Three spinless fermions on a ring with two barriers

Three spinless fermions (ħ = m = 1) move in the continuum on a ring of circumference 16, with −8 ≤ x ≤ 8, in the potential v(x) = 0.5χ[−1.5, −0.5] + 2χ[0.75, 1.25], where χ is 1 on its interval and 0 elsewhere. They have the Gaussian repulsion w(r) = exp(−r²) along the chord r = (16/π)|sin(πΔx/16)|. E is the lowest level without flux. What does a flux Φ of half a quantum do?

Bounds, including those on one-particle levels, are rounded outwards (lower ones down, upper ones up). Tabulated gaps come from the printed numbers.

The lowest one-particle levels are:
Φ | orbital | free wavenumber | energy to first order in v | certified at least
0 | 1 | 0 | 0 + 0.0938 | 0.0213
0 | 2, 3 | ±(1/8)π | 0.0771 + 0.0938 ± 0.0692 | 0.0908, 0.1846
0 | 4, 5 | ±(1/4)π | 0.3084 + 0.0938 ± 0.0328 | 0.3580, 0.4490
0 | 6, 7 | ±(3/8)π | 0.6940 + 0.0938 ± 0.0638 | 0.7370, 0.8166
½ | 1, 2 | ±(1/16)π | 0.0193 + 0.0938 ± 0.0872 | 0.0227, 0.0843
½ | 3, 4 | ±(3/16)π | 0.1735 + 0.0938 ± 0.0458 | 0.2033, 0.3117
Dropping w gives E ≥ 0.0213 + 0.0908 + 0.1846 = 0.2967.

A preliminary trial state gives E ≤ 0.33. Bazley's inequality w ≥ P[P(w + c)⁻¹P]⁻¹P − c holds for any projection P and shift c > 0. If P keeps the orbital products with energy under the cutoff 0.33 + 3c, all others stay at or above 0.33, and a finite matrix gives the bound. Projected singly, the pairs in the orbitals (1,2,3), even or odd under exchange, would trade means for harmonic means:
pair | number | ⟨w⟩ | 1/⟨1/(w + 0.05)⟩ − 0.05
(1,2) odd | 1 | 0.1215 − 0.1150 ≈ 0.0065 | 0.0015
(1,3) odd | 1 | 0.109 − 0.098 ≈ 0.011 | 0.003
(2,3) odd | 1 | 0.106 − 0.090 ≈ 0.016 | 0.004
First order is about 0.2967 + 0.0065 + 0.011 + 0.016 ≈ 0.330. The cutoff 0.48 keeps two states and gives 0.304. The best trial state's main configurations in the first eight orbitals have these uncertified weights.
orbitals | energy | in that matrix's lowest state | in the best trial state
(1,2,3) | 0.0213 + 0.0908 + 0.1846 = 0.2967 | 1.0000 | 0.9922
(1,3,4) | 0.0213 + 0.1846 + 0.3580 = 0.5639 | left out | 0.0036
(1,4,5) | 0.0213 + 0.3580 + 0.4490 = 0.8283 | left out | 0.0012
(1,2,5) | 0.0213 + 0.0908 + 0.4490 = 0.5611 | left out | 0.0006
(1,6,7) | 0.0213 + 0.7370 + 0.8166 = 1.5749 | left out | 0.0003
(3,4,5) | 0.1846 + 0.3580 + 0.4490 = 0.9916 | left out | 0.0002
(2,4,7) | 0.0908 + 0.3580 + 0.8166 = 1.2654 | left out | 0.0002
all others | – | under 0.0005 | 0.0017

Rayleigh–Ritz gives upper bounds, and gaps are relative to w's effect, 0.0273.
c | cutoff | states | lower | upper | gap | time
0.05 | 0.48 | 2 | 0.304 | 0.331 | 99% | 30 ms
0.15 | 0.78 | 7 | 0.311 | 0.329 | 66% | 40 ms
0.3 | 1.23 | 20 | 0.316 | 0.327 | 40% | 40 ms
0.7 | 2.43 | 77 | 0.3211 | 0.3251 | 15% | 50 ms
1.5 | 4.83 | 255 | 0.32345 | 0.32427 | 3.0% | 80 ms
3 | 9.33 | 768 | 0.323983 | 0.324046 | 0.23% | 0.37 s
So 0.323983 ≤ E ≤ 0.324046. Even without w, the enclosures of the orbital energies would leave a gap of 2.3×10⁻⁵. The trial state has ⟨Σw⟩ ≈ 0.0222 and largest natural occupations 0.999, 0.997, 0.997, 0.002.

The same method encloses the other state.
state | bound without w | main orbitals and weight | lower | upper | minus E
lowest level at Φ = ½ | 0.3103 | (1,2,3), 99% | 0.338038 | 0.338091 | [0.013992, 0.014108]
The flux raises the ground state by between 0.013992 and 0.014108.

Other repulsions give:
w | ground state at Φ = 0 | at Φ = ½ | shift
0.1 exp(−r²) | [0.30012, 0.30016] | [0.31383, 0.31386] | [0.01367, 0.01374]
0.25 exp(−r²) | [0.30472, 0.30478] | [0.31850, 0.31856] | [0.01372, 0.01384]
0.5 exp(−r²) | [0.31173, 0.31186] | [0.32563, 0.32575] | [0.01377, 0.01402]
1.5 exp(−r²) | [0.33392, 0.33436] | [0.34808, 0.34851] | [0.01372, 0.01459]